Sums of squares for a spin-½ chain with XXZ, ZXX, ZZ and Z terms

Each site n ∈ ℤ has a spin ½, with Pauli matrices Xₙ, Yₙ, Zₙ, and

H = Σₙ [−XₙXₙ₊₁Zₙ₊₂ − ZₙXₙ₊₁Xₙ₊₂ + 0.5 ZₙZₙ₊₁ − 0.5 Zₙ].

Bound the ground-state energy per site, e, by writing H as a constant plus squares.

Bounds are rounded outwards (lower ones down, upper ones up). Gaps come from the printed numbers.

Term by term, e ≥ −3. Anticommuting terms do better, with a term shared among its translates where that helps: (−0.5X₁X₂Z₃ − 0.5X₂X₃Z₄ − 0.5Z₂)² = 0.75 and (−0.5Z₁X₂X₃ − 0.5Z₃X₄X₅ + 0.5Z₃Z₄)² = 0.75, so e ≥ −√0.75 − √0.75 ≥ −1.733.

A square A†A has a nonnegative mean, and a Pauli string's lies in [−1, 1]. Write ≃ for equality once summed over translates.
A = 9 + 3Z₃Z₄ − 5Z₁X₂X₃ − 3Z₂X₃X₄ − 5Z₃X₄X₅ has A†A = 149 + 54Z₃Z₄ − 90Z₁X₂X₃ − 54Z₂X₃X₄ + 18Z₂Y₃Y₄ − 90Z₃X₄X₅ ≃ 149 + 54Z₁Z₂ − 234Z₁X₂X₃ + 18Z₁Y₂Y₃.
B = 5 − 3X₁X₂Z₃ − 3X₂X₃Z₄ − 3X₃X₄Z₅ has B†B = 52 − 30X₁X₂Z₃ − 30X₂X₃Z₄ − 30X₃X₄Z₅ ≃ 52 − 90X₁X₂Z₃.
C = 2 − 2Z₂ − 2Z₃ + 3Z₂Z₃ + Z₁X₂X₃ has C†C = 22 − 20Z₂ − 20Z₃ + 20Z₂Z₃ + 4Z₁X₂X₃ − 6Z₁Y₂Y₃ ≃ 22 − 40Z₁ + 20Z₁Z₂ + 4Z₁X₂X₃ − 6Z₁Y₂Y₃.
The summand of H is then ≃ 0.0045 A†A + 0.0111 B†B + 0.0125 C†C − 1.5227 + 0.007 Z₁Z₂ − 0.001 X₁X₂Z₃ + 0.003 Z₁X₂X₃ − 0.006 Z₁Y₂Y₃, so e ≥ −1.5227 − 0.007 − 0.001 − 0.003 − 0.006 = −1.5397.

Matrix-product states of bond dimension χ give e ≤ −1.148 (χ = 2), −1.242 (χ = 4), −1.256 (χ = 8) and −1.259 (χ = 16 to 32). From its unrounded means, the best has ⟨A†A⟩ = 26.5, ⟨B†B⟩ = 8.7 and ⟨C†C⟩ = 4.0. With their weights these contribute 0.119 + 0.097 + 0.050 = 0.266 to its excess of about 0.281 over −1.5397, and the leftover strings the rest. The best product state found has −0.936, which puts the correlation energy at about 0.323. Gaps to −1.259 below are fractions of that.

A semidefinite program finds the best squares built from all strings, of limited length, in a window of sites, with leftover terms of H bounded by their size:

most factors | most sites spanned | window | strings | e ≥ | gap | time
1 | 1 | 4 | 13 | −2.563 | 404% | 0.02 s
1 | 1 | 12 | 37 | −2.563 | 404% | 0.02 s
2 | 2 | 4 | 40 | −1.627 | 114% | 0.03 s
2 | 2 | 10 | 112 | −1.595 | 104% | 0.1 s
2 | 3 | 6 | 100 | −1.439 | 56% | 0.1 s
3 | 3 | 4 | 112 | −1.566 | 95% | 0.08 s
3 | 3 | 6 | 208 | −1.359 | 31% | 0.6 s
2 | 3 | 10 | 184 | −1.420 | 50% | 0.5 s
3 | 3 | 8 | 304 | −1.323 | 20% | 3 s
3 | 4 | 6 | 397 | −1.359 | 31% | 2 s

So −1.323 ≤ e ≤ −1.259. The lower bound comes from the row (3, 3, 8), by a separate certificate that is not printed.

uncertified mean | best row's optimum | trial state
XₙXₙ₊₁Zₙ₊₂ | 0.521 | 0.481
ZₙXₙ₊₁Xₙ₊₂ | 0.521 | 0.481
ZₙZₙ₊₁ | −0.310 | −0.294
Zₙ | 0.251 | 0.302
ZₙYₙ₊₁Yₙ₊₂ | 0.308 | 0.325